Bazley's bounds for two particles on a sphere around a magnetic monopole, with Lorentzian repulsion

Two charged particles on a sphere that is pierced evenly by one flux quantum have H = ½(π₁² + π₂²) + V, with V = 10/(0.25 + r²) along the chord r, for unit radius. The π are kinetic momenta, every Landau level is kept, and there is no Zeeman term. E is the lowest level with total angular momentum 0, whose states are spatially antisymmetric.

Bounds are rounded outwards (lower ones down, upper ones up). Gaps come from the printed numbers.

Write the state as f(r) times the free state in the lowest Landau level. On f, H = 1/2 + K + V, and means ⟨…⟩ have the weight r³ on [0, 2]. Here Krᵏ = ¼k(k + 4) rᵏ − k(k + 2) rᵏ⁻², so Kr² = −8 + 3r² and Kr⁴ = −24r² + 8r⁴. ⟨Krᵏ⟩ = 0 gives ⟨r²⟩ = 8/3, ⟨r⁴⟩ = 8, ⟨r⁶⟩ = 128/5, ⟨r⁸⟩ = 256/3 and ⟨r¹⁰⟩ = 2048/7.

K has eigenfunctions f₀ = 1, f₁ = 1 − (3/8)r² and f₂ = 1 − r² + (5/24)r⁴, at 0, 3 and 8, and ⟨f₁²⟩ = ⟨1 − (3/4)r² + (9/64)r⁴⟩ = 1 − 2 + 9/8 = 1/8 and ⟨f₂²⟩ = ⟨1 − 2r² + (17/12)r⁴ − (5/12)r⁶ + (25/576)r⁸⟩ = 1 − 16/3 + 34/3 − 32/3 + 100/27 = 1/27. If P projects on the first n, Schwarz's inequality gives Bazley's V ≥ P(PV⁻¹P)⁻¹P. K plus this smaller operator is an n × n matrix with all other levels untouched, so its levels are lower bounds. V⁻¹ = (0.25 + r²)/10 needs
⟨f₀|0.25 + r²|f₀⟩ = ⟨1/4 + r²⟩ = 1/4 + 8/3 = 35/12
⟨f₀|0.25 + r²|f₁⟩ = ⟨1/4 + (29/32)r² − (3/8)r⁴⟩ = 1/4 + 29/12 − 3 = −1/3
⟨f₁|0.25 + r²|f₁⟩ = ⟨1/4 + (13/16)r² − (183/256)r⁴ + (9/64)r⁶⟩ = 1/4 + 13/6 − 183/32 + 18/5 = 143/480
⟨f₀|0.25 + r²|f₂⟩ = ⟨1/4 + (3/4)r² − (91/96)r⁴ + (5/24)r⁶⟩ = 1/4 + 2 − 91/12 + 16/3 = 0
⟨f₁|0.25 + r²|f₂⟩ = ⟨1/4 + (21/32)r² − (59/48)r⁴ + (433/768)r⁶ − (5/64)r⁸⟩ = 1/4 + 7/4 − 59/6 + 433/30 − 20/3 = −1/15
⟨f₂|0.25 + r²|f₂⟩ = ⟨1/4 + (1/2)r² − (79/48)r⁴ + (21/16)r⁶ − (935/2304)r⁸ + (25/576)r¹⁰⟩ = 323/3780.
Normalized, V⁻¹ ≈ [[0.2917, −0.09428, 0], [−0.09428, 0.2383, −0.09798], [0, −0.09798, 0.2307]], which is inverted before rounding.
n = 1 gives the level 10/(35/12) ≈ 3.429, but f₁ stays at 3, so only E − 1/2 ≥ 3.
For n = 2, inverting and adding K gives [[3.931, 1.555], [1.555, 7.811]], with lowest eigenvalue 5.871 − √(1.94² + 1.555²) ≈ 3.385 < 8, so E − 1/2 ≥ 3.384.
For n = 3, inverting and adding K gives [[4.057, 1.944, 0.826], [1.944, 9.015, 2.555], [0.826, 2.555, 13.419]], with lowest eigenvalue 3.385 < 15, so E − 1/2 ≥ 3.385.

Rayleigh–Ritz in the same functions gives upper bounds. Here are the bounds on E − 1/2, with gaps relative to V's shift of this level, about 3.39.
n | lower | upper | gap
1 | 3.000 | 4.115 | 33%
2 | 3.38486 | 3.38575 | 0.026%
4 | 3.3852332 | 3.3852399 | 0.00020%
8 | 3.385237770 | 3.385237789 | 5.6×10⁻⁷%
16 | 3.38523778627 | 3.38523778628 | 2.9×10⁻¹⁰%
Altogether 3.88523778627 ≤ E ≤ 3.88523778628.